Using the spin of an open shell in a 2-RDM bound: 7 electrons in 6 orbitals of CoO at 1.41 Å

CoO, with its nuclei 1.41 Å apart along z. We keep 7 electrons in 6 localized ROHF/def2-SVP orbitals of the doublet, and freeze the other 28. Filled in the mean field: 1 = dxy(Co), 2 = px(O), 3 = σ(Co–O). Half filled: 4 = πy*(Co–O). Empty: 5 = σ*(Co–O), 6 = s(Co).

H = Σ h_pq E_pq + ½ Σ (pq|rs)(E_pq E_rs − δ_qr E_ps), where E_pq = a_p†a_q + b_p†b_q, and a and b annihilate up and down electrons. Our bounds are for this finite model, defined by these rounded integrals, with h_pq = h_qp, (pq|rs) = (qp|rs) = (rs|pq) and all others zero. All energies are in millihartree.
h11 = −3920, h22 = −3279, h33 = −4260, h44 = −3915, h55 = −3629, h66 = −2292, h35 = −140, h36 = 232, h56 = 489
(11|11) = 928, (11|22) = 346, (11|33) = 524, (11|44) = 816, (11|55) = 706, (11|66) = 400, (22|22) = 678, (22|33) = 608, (22|44) = 372, (22|55) = 439, (22|66) = 275, (33|33) = 784, (33|44) = 551, (33|55) = 610, (33|66) = 325, (44|44) = 843, (44|55) = 704, (44|66) = 384, (55|55) = 696, (55|66) = 361, (66|66) = 296
(12|12) = 2, (13|13) = 7, (14|14) = 33, (15|15) = 27, (16|16) = 10, (23|23) = 43, (24|24) = 3, (25|25) = 14, (26|26) = 11, (34|34) = 12, (35|35) = 171, (36|36) = 10, (45|45) = 23, (46|46) = 10, (56|56) = 32
(11|35) = 180, (11|36) = −47, (11|56) = −118, (22|35) = −144, (22|36) = −22, (22|56) = −24, (33|35) = −96, (33|36) = −48, (33|56) = −54, (44|35) = 159, (44|36) = −47, (44|56) = −109, (55|35) = 93, (55|36) = −51, (55|56) = −99, (66|35) = 44, (66|36) = −10, (66|56) = −33
(12|45) = −1, (12|46) = −1, (13|15) = 12, (13|16) = −2, (14|23) = 2, (14|25) = −1, (14|26) = −1, (15|16) = −8, (15|24) = 1, (16|24) = −1, (23|25) = −22, (23|26) = 2, (34|45) = 12, (34|46) = −3, (35|36) = −5, (35|56) = −42, (36|56) = 12, (45|46) = −5

How cheaply can we narrow the window on the energy E of the lowest doublet, and how much comes from its spin alone? The variational 2-RDM (two-electron reduced density matrix) lower bound, or bootstrap, is a semidefinite program. Its unknowns are the one- and two-body moments (expectation values), and it minimizes ⟨H⟩ under conditions that the true state meets. The moments that it finds, the minimizer, need not be those of any state. They can be taken real, and averaged over spin rotations and the changes of orbitals' signs that leave H unchanged. For an open shell, averaging over rotations makes the program smaller but the bound weaker. We start with the sum rules ⟨N⟩ = 7, ⟨E_pq N⟩ = 7⟨E_pq⟩ and ⟨S²⟩ = ¾, and with ⟨O†O⟩ ≥ 0 for every O that removes two electrons (the P condition), adds two (Q) or moves one (G). Our plan from the start is to take the state with Sz = S in place of the average over rotations. In the first step we compare that with some cheap conditions, and then we set a target for the gap. At each later step we try further conditions, going on to larger ones, up to a limit, if none gains much. We shortlist them by their results, and from that list keep the cheapest that meets the target, or else the cheapest that gains at least nine tenths as much as the best.

For orbital 1, say, α1 = a1†a1, β1 = b1†b1, α1′ = 1 − α1, n1 = E11, m1 = 2 − n1, S1 is its spin, and z1 and s1 project on zero and single occupation. A configuration lists the number of electrons in each orbital. The upper bound comes from a trial state, here the lowest doublet eigenvector, at −15229.38. Its main configurations, with their weights rounded down, are 222100 96.8%, 220120 1.3%, 022111 0.62%, 022120 0.52%, 221110 0.26%, 022102 0.23%. Numbers are computed in floating point unless they are called proved. Proved bounds are rounded outwards. Unproved energies and gains can be off by 1 in their last digit, as we round them so that they add up. Working uses the printed numbers, an expectation value given without working uses the unrounded moments, and a 0 may be a small number rounded.

Step 1. P, Q and G give −15243.62, which leaves a gap of 14.24. We show a few of the moments, rounded, in units of 10⁻³. We mostly pick ones that differ a lot from the trial state's, or that a test below depends on.
moment | meaning | trial state | minimizer
m1 | holes in dxy(Co) | 29 | 453
n6 | electrons in s(Co) | 13 | 425
z3 | σ(Co–O) empty | 13 | 22
m2n6 | holes in px(O) times electrons in s(Co) | 1 | 195
S2·S4 | spin correlation of px(O) and πy*(Co–O) | 0 | −93
S3·S4 | spin correlation of σ(Co–O) and πy*(Co–O) | −2 | −20
E65 | an electron from σ*(Co–O) to s(Co) | −16 | −212
Against the trial state, the minimizer changes the terms of H that move no electrons by +63.3. Among the others, it saves most on moving an electron from σ*(Co–O) to s(Co) (−44.4), then an electron from σ(Co–O) to σ*(Co–O) (−21.5).

In this step we search separately for inequalities that involve the total spin, and reserve up to two numbered tests for them, even if other kinds of test promise more. To find the other numbered tests, we scan thousands of simple inequalities and equations at the minimizer, and pick a few that it breaks, favouring short ones with a large estimated gain.

(1) While σ(Co–O) holds one electron, the other orbitals have spin 0 or 1, to make ½ in all. Then S3·S = ½(S² + S3² − (S − S3)²) is ¾ or −¼. So S3·S ≥ −¼ s3.
⟨S3·S⟩ = ⟨¾ s3 + S1·S3 + S2·S3 + S3·S4 + S3·S5 + S3·S6⟩ = ¾(17) + (−10) + (−6) + (−20) + (−6) + (−7) ≈ −36
⟨¼ s3 + S3·S⟩ = ¼(17) + (−36) ≈ −32, which is impossible. The trial state gives 0.2.

(2) Let T = S2 + S3, the spin of px(O) and σ(Co–O), and R = S − T. They must couple to spin ½, so T·S = ½(S² + T² − R²) is 0 if T² = 0, and otherwise has these ranges: T² = ¾, −¼ to ¾; T² = 2, −½ to 1. So T² + 3 T·S ≥ 0.
⟨T²⟩ = ⟨¾ s2 + ¾ s3 + 2 S2·S3⟩ = ¾(123) + ¾(17) + 2(−6) = 93
⟨T·R⟩ = ⟨S1·S2 + S2·S4 + S2·S5 + S2·S6 + S1·S3 + S3·S4 + S3·S5 + S3·S6⟩ = −86 + (−93) + (−23) + 14 + (−10) + (−20) + (−6) + (−7) = −231
With T·S = T² + T·R, ⟨T² + 3 T·S⟩ = ⟨4 T² + 3 T·R⟩ = 4(93) + 3(−231) = −321, which is impossible. The trial state gives 0.8.

(3) X = α6 + β6 − α2′ − β2′ − β3′ takes integer values, so X(X − 1) ≥ 0.
⟨½X(X − 1)⟩ = ⟨α2′ + β2′ + β3′ + α2′β2′ + α2′β3′ + β2′β3′ − α2′α6 − β2′α6 − α2′β6 − β2′β6 − β3′α6 − β3′β6 + α6β6⟩ = 63 + 63 + 31 + 1 + 4 + 0 − 44 − 53 − 53 − 44 − 17 − 22 + 34 = −37, which is impossible. The trial state gives 17.1. Mixing in 37/54.1 ≈ 68% of the trial state would repair it, so alone it can close at most that much of the gap.

Erdahl's T1 condition is ⟨O†O + OO†⟩ ≥ 0 for any sum O of products of three annihilators. The three-body terms cancel. T2 is like T1, but for products of a creator followed by two annihilators. Braces limit O to some orbitals. Three sets in braces give the orbitals for each of O's three factors. Doublet or quartet limits O to that spin. We can ask that a few orbitals have a positive reduced density matrix, with only the electron numbers and spins that the other orbitals can complete. Its higher moments are new unknowns, shared with any other condition on those orbitals.
A condition's cost is its number of Lagrange multipliers: one for an equation or inequality, and r(r + 1)/2 for each spin block with r rows, which makes 2034 for P, Q and G. Its least eigenvalue is that of its matrix at the current minimizer, in the moments' units, with a row for each distinct product of operators. Its gain is the rise in the bound when we add it and solve again. A density matrix has a row for each allowed state. Higher moments are chosen to make the least eigenvalue as large as possible, even where kept conditions share them.
Instead of averaging over rotations, we can take the member |ψ⟩ of the multiplet with Sz = S. Its up and down moments are then separate unknowns, the sum rules say that N↑ − 4, N↓ − 3 and S₊ = Σ a_p†b_p annihilate it, and each block has one change in Sz instead of one spin.
To search for good orbitals for a type of condition, we estimate the gains of many choices, solve with up to three of the most promising, and list the best. Other candidates may just take the orbitals of a numbered test. In all we solve with 16 conditions, and list 11.
condition | cost | least eigenvalue | gain
(3) alone | 1 | – | 1.57
(2) alone | 1 | – | 1.78
(1) alone | 1 | – | 1.35
(1) for every choice of orbitals | 6 | – | 2.21
(2) for every choice of orbitals | 15 | – | 2.05
density matrix of {2,3,6} | 104 | −1.4 | 2.16
quartet T2 on {1,3,5,6} | 300 | −23 | 2.62
T1 on {2,3}{3,5,6}{3,4,5,6} | 396 | −18 | 3.37
density matrices of {1,3,4}, {1,3,6}, {3,5,6} and {4,5,6} | 416 | −7.3 | 7.82
quartet T2 on {1,3,4,5,6} | 1275 | −23 | 4.70
P, Q and G for Sz = S | 5772 | – | 7.97
Taking Sz = S gains most in this table, but we put a low cap on the others' cost. Adding all of T1 instead would gain 6.36 at a cost of 2695. As planned, we take Sz = S from now on, and the gap falls to 6.27. We set a target of 0.7.

Step 2. The unit is now 10⁻⁴.
moment | meaning | trial state | minimizer
n6 | electrons in s(Co) | 128 | 1700
m2n6 | holes in px(O) times electrons in s(Co) | 12 | 747
α1 − β1 | spin density of dxy(Co) | 0 | 890
α4 − β4 | spin density of πy*(Co–O) | 9982 | 9319
E65 | an electron from σ*(Co–O) to s(Co) | −164 | −770

(4) X = n6 − m2, the electrons in px(O) and s(Co) less 2, takes integer values, so X² ≥ X.
⟨X⟩ = ⟨n6 − m2⟩ = 1700 − 477 = 1223
⟨X²⟩ = ⟨α2′ + β2′ + α6 + β6 + 2 α2′β2′ − 2 α2′α6 − 2 β2′α6 − 2 α2′β6 − 2 β2′β6 + 2 α6β6⟩ = 271 + 206 + 725 + 975 + 2(12) − 2(172) − 2(178) − 2(233) − 2(163) + 2(138) = 985
⟨½X(X − 1)⟩ = ½(985) − ½(1223) = −119, which is impossible. The trial state gives 27.4. So alone it can close at most 119/146.4 ≈ 81% of the gap.

(5) In a doublet, the spins of σ(Co–O) and σ*(Co–O) are correlated equally along every axis, since 3 S3z S5z − S3·S5 has spin 2, which can't couple ½ to ½.
⟨3 S3z S5z − S3·S5⟩ = ⟨−½ α3′α5 + ½ β3′α5 + ½ α3′β5 + a3†b5†b3a5 − ½ β3′β5⟩ = −½(232) + ½(203) + ½(188) + 13 − ½(210) = −12.5, which is impossible.

T2′ extends T2 by letting each of its two squares add its own single annihilators, on any of the same orbitals, to O. Spin-resolved P, Q and G count only the part of O|ψ⟩ whose spin equals its Sz = M ≥ 0. With O′ = [S₊, O] and O″ = [S₊, O′], its squared norm is ⟨O†O⟩ − ⟨O′†O′⟩/(2M + 2) + ⟨O″†O″⟩/(2(2M + 2)(2M + 3)). The quadrupole sum rules say that all two-body operators of spin 2 have zero expectation in a doublet.
We solve with 14 conditions, and list 10.
condition | cost | least eigenvalue | gain
(4) alone | 1 | – | 0.22
density matrix of {2,6} | 26 | – | 0.22
T1 on {2,5,6} | 92 | −77 | 0.29
quadrupole sum rules | 120 | – | 0.53
T2′ on {5,6}†{1}{5} | 162 | −80 | 0.09
spin-resolved Q | 786 | −24 | 0.05
spin-resolved P | 786 | −41 | 0.07
T2 on {3,5,6}†{3,5}{5,6} | 1020 | −90 | 1.13
T1 on {5,6}{3,5,6}{1,2,3,5} | 1048 | −89 | 1.18
spin-resolved G | 3294 | −64 | 0.78
We keep T2 on {3,5,6}†{3,5}{5,6}, and the gap falls to 5.14.

Step 3.
moment | meaning | trial state | minimizer
n6 | electrons in s(Co) | 128 | 1612
m1m2 | holes in dxy(Co) times holes in px(O) | 2 | 640
α1 − β1 | spin density of dxy(Co) | 0 | 876
α4 − β4 | spin density of πy*(Co–O) | 9982 | 9225
E65 | an electron from σ*(Co–O) to s(Co) | −164 | −757

(6) X = β2′ + α4 − α1′ takes integer values, so X(X − 1) ≥ 0.
⟨½X(X − 1)⟩ = ⟨α1′ − α1′β2′ − α1′α4 + β2′α4⟩ = 501 − 198 − 500 + 122 = −75, which is impossible. The trial state gives 3.8.

A triangle inequality says that the probabilities of an occupation pattern on three spin orbitals and of its opposite have a nonnegative sum.
We solve with 21 conditions, and list 12. From a long list like this one we also drop some at random, but never the best of all.
condition | cost | least eigenvalue | gain
(6) for every choice of orbitals | 60 | – | 0.26
T1 on {1,4,5} | 92 | −103 | 0.35
quadrupole sum rules | 120 | – | 0.72
T2′ on {1}†{2}{5,6} | 216 | −70 | 0.08
density matrix of {1,2,4} | 218 | – | 0.45
T1 on {4}{1,5,6}{1,4,5,6} | 252 | −223 | 1.11
T1 on {1,4,5,6} | 620 | −223 | 1.25
spin-resolved P | 786 | −29 | 0.05
spin-resolved Q | 786 | −28 | 0.10
density matrices of {1,2,4}, {1,3,4}, {1,3,5} and {3,5,6} | 872 | – | 3.02
all triangle inequalities | 880 | −102 | 0.37
spin-resolved G | 3294 | −55 | 0.62
The last addition has raised the gain of the quadrupole sum rules from 0.53 to 0.72. We keep the density matrices of {1,2,4}, {1,3,4}, {1,3,5} and {3,5,6}, and the gap falls to 2.12.

Step 4.
moment | meaning | trial state | minimizer
m1 | holes in dxy(Co) | 287 | 950
n6 | electrons in s(Co) | 128 | 676
α1 − β1 | spin density of dxy(Co) | 0 | 345
α4 − β4 | spin density of πy*(Co–O) | 9982 | 9645
E65 | an electron from σ*(Co–O) to s(Co) | −164 | −416
Against the trial state, the minimizer changes the terms of H that move no electrons by +10.82. Among the others, it saves most on moving an electron from σ*(Co–O) to s(Co) (−5.42), then an electron from σ(Co–O) to σ*(Co–O) (−4.65).

(7) In a doublet, the spins of σ(Co–O) and s(Co) are correlated equally along every axis, since S3·S6 − 3 S3z S6z has spin 2, which can't couple ½ to ½.
⟨S3·S6 − 3 S3z S6z⟩ = ⟨½ α3′α6 − ½ β3′α6 − ½ α3′β6 − a3†b6†b3a6 + ½ β3′β6⟩ = ½(29) − ½(31) − ½(25) − 1 + ½(20) = −4.5, which is impossible.

(8) This tests the amplitude for moving a pair from dxy(Co) to σ*(Co–O) with the T1 operators u = a1b1b4, v = b4a5b5, w = b4a5b6 and x = b4a6b6, writing (u,v) for ⟨u†v + vu†⟩.
(u,u) = ⟨α1β1β4 + α1′β1′β4′⟩ = ⟨β4 + α1′β1′ − α1′β4 − β1′β4⟩ = 86
(v,v) = ⟨β4α5β5 + β4′α5′β5′⟩ = ⟨1 − β4 − α5 − β5 + β4α5 + β4β5 + α5β5⟩ = 9359
(w,w) = ⟨β4α5β6 + β4′α5′β6′⟩ = ⟨1 − β4 − α5 − β6 + β4α5 + β4β6 + α5β6⟩ = 9235
(x,x) = ⟨β4α6β6 + β4′α6′β6′⟩ = ⟨1 − β4 − α6 − β6 + β4α6 + β4β6 + α6β6⟩ = 9422
(u,v) = ⟨a5†b5†b1a1⟩ = −795
(u,w) = ⟨a5†b6†b1a1⟩ = 701
(u,x) = ⟨a6†b6†b1a1⟩ = −600
(v,w) = ⟨−b6†b5 + b6†b5β4 + b6†b5α5⟩ = 110
(v,x) = ⟨a6†b6†b5a5⟩ = 60
(w,x) = ⟨−a6†a5 + a6†a5β4 + a6†a5β6⟩ = 73
For O = 14u + v − w + x, (O,O) = 196(86) + 9359 + 9235 + 9422 + 28(−795) − 28(701) + 28(−600) − 2(110) + 2(60) − 2(73) = −14062, which is impossible. The trial state gives 9796.

We solve with 17 conditions, and list 12.
condition | cost | least eigenvalue | gain
quadrupole sum rules | 120 | – | 0.31
T1 on {4}{1,5,6}{1,5,6} | 168 | −121 | 0.35
T2′ on {1}†{2}{5,6} | 216 | −24 | 0.03
T1 on {1,4,5,6} | 620 | −121 | 0.41
spin-resolved P | 786 | −1.9 | 0.01
spin-resolved Q | 786 | −4.4 | 0.02
density matrices of {1,2,6}, {1,5,6}, {3,4,5} and {4,5,6} | 872 | – | 0.64
all triangle inequalities | 880 | 2.8 | 0.00
T2 on {1,6}†{2,4}{1,5,6} | 1488 | −55 | 0.08
T1 on {1,3,4,5,6} | 2660 | −128 | 0.62
spin-resolved G | 3294 | −18 | 0.25
T2′ on {1,2,5}†{5,6}{1,2,4,5} | 6314 | −33 | 0.07
The last addition has cut the gain of all triangle inequalities from 0.37 to 0.00. We keep the density matrices of {1,2,6}, {1,5,6}, {3,4,5} and {4,5,6}, and the gap falls to 1.48.

Step 5.
moment | meaning | trial state | minimizer
n6 | electrons in s(Co) | 128 | 449
m1n6 | holes in dxy(Co) times electrons in s(Co) | 231 | 579
α1 − β1 | spin density of dxy(Co) | 0 | 189
α4 − β4 | spin density of πy*(Co–O) | 9982 | 9795
E65 | an electron from σ*(Co–O) to s(Co) | −164 | −338

(9) In a doublet, the spins of dxy(Co) and px(O) are correlated equally along every axis, since 3 S1z S2z − S1·S2 has spin 2, which can't couple ½ to ½.
⟨3 S1z S2z − S1·S2⟩ = ⟨½ α1′α2′ − ½ β1′α2′ − ½ α1′β2′ + a1†b2†b1a2 + ½ β1′β2′⟩ = ½(5) − ½(65) − ½(72) + 25 + ½(66) = −8, which is impossible.

(10) This tests the amplitude for moving an electron from σ*(Co–O) to s(Co) with the T1 operators u = b1b4b6, v = b1b4b5 and w = b2b5b6.
(u,u) = ⟨β1β4β6 + β1′β4′β6′⟩ = ⟨β1′ − β1′β4 − β1′β6 + β4β6⟩ = 420 − 127 − 226 + 32 = 99
(v,v) = ⟨β1β4β5 + β1′β4′β5′⟩ = ⟨β1′ − β1′β4 − β1′β5 + β4β5⟩ = 420 − 127 − 157 + 41 = 177
(w,w) = ⟨β2β5β6 + β2′β5′β6′⟩ = ⟨β2′ − β2′β5 − β2′β6 + β5β6⟩ = 88 − 40 − 47 + 18 = 19
(u,v) = ⟨−b6†b5β1′ + b6†b5β4⟩ = −(−141) + (−3) = 138
(u,w) = ⟨b2†b5†b4b1⟩ = −32
(v,w) = ⟨−b2†b6†b4b1⟩ = −13
For O = 3u − 2v + 2w, (O,O) = 9(99) + 4(177) + 4(19) − 12(138) + 12(−32) − 8(−13) = −261, which is impossible. The trial state gives 136. So alone it can close at most 261/397 ≈ 66% of the gap.

We solve with 14 conditions, and list 12.
condition | cost | least eigenvalue | gain
(10) alone | 1 | – | 0.01
(10) with any coefficients | 6 | −15 | 0.02
quadrupole sum rules | 120 | – | 0.15
T1 on {1,4,5,6} | 620 | −61 | 0.18
spin-resolved Q | 786 | −4.8 | 0.03
spin-resolved P | 786 | −0.96 | 0.00
all triangle inequalities | 880 | 0.49 | 0.00
T2′ on {2,4}†{1,5,6}{1,3,5,6} | 3126 | −45 | 0.13
spin-resolved G | 3294 | −11 | 0.06
T2′ on {2,4}†{1,3,5,6}{1,3,5,6} | 3348 | −45 | 0.13
T2 on {1,2,4}†{1,2,3}{1,5,6} | 6300 | −26 | 0.06
all of T1 | 8610 | −71 | 0.56
We keep all of T1, and the gap falls to 0.92.

Step 6.
moment | meaning | trial state | minimizer
m1 | holes in dxy(Co) | 287 | 584
n6 | electrons in s(Co) | 128 | 423
α1 − β1 | spin density of dxy(Co) | 0 | 161
α4 − β4 | spin density of πy*(Co–O) | 9982 | 9830
E53 | an electron from σ(Co–O) to σ*(Co–O) | 498 | 523

(11) In a doublet, the spins of dxy(Co) and σ*(Co–O) are correlated equally along every axis, since 3 S1z S5z − S1·S5 has spin 2, which can't couple ½ to ½.
⟨3 S1z S5z − S1·S5⟩ = ⟨−½ α1′α5 + ½ β1′α5 + ½ α1′β5 + a1†b5†b1a5 − ½ β1′β5⟩ = −½(117) + ½(144) + ½(102) + (−6) − ½(140) = −11.5, which is impossible.

condition | cost | least eigenvalue | gain
quadrupole sum rules | 120 | – | 0.10
T1 on {1,4,5,6} | 620 | 2.1 | 0.00
spin-resolved Q | 786 | −3.7 | 0.02
spin-resolved P | 786 | −0.18 | 0.00
spin-resolved G | 3294 | −6.7 | 0.03
T2′ on {1,3,5,6}†{1,3,5}{1,3,5} | 3348 | −4.6 | 0.02
T2′ on {1,3,4,5,6} | 36960 | −26 | 0.73
We keep T2′ on {1,3,4,5,6}, and the gap falls to 0.19.

That meets the target. All three spin-resolved conditions and the quadrupole sum rules, in place of our additions, would leave 5.24. Leaving out each addition in turn would lose 0.00, 0.00, 0.01, 0.03 and 0.73. So all of T1, the costliest that the target can spare, could now be dropped, which would save 8610 and leave a gap of 0.22. For comparison, P, Q and G for Sz = S would leave 3.27 with all of T1 at a cost of 8610, or 0.06 with all of T2′ at a cost of 109632.

For the conditions that we kept, the Lagrange multipliers write H as a constant plus terms with nonnegative expectation values (a sum-of-squares certificate, too long to print). Rounding them and the trial state, checking in exact arithmetic and rounding the result outwards proves −15229.57 ≤ E ≤ −15229.37.
Evaluating the certificate in the trial state shows where the remaining gap is, rounded so as to add up: 0.01 in P, 0.04 in Q, 0.02 in G, 0.01 in the density matrices of {1,2,4}, {1,3,4}, {1,3,5} and {3,5,6}, 0.02 in the density matrices of {1,2,6}, {1,5,6}, {3,4,5} and {4,5,6}, 0.03 in all of T1 and 0.06 in T2′ on {1,3,4,5,6}. The other condition has under 0.01.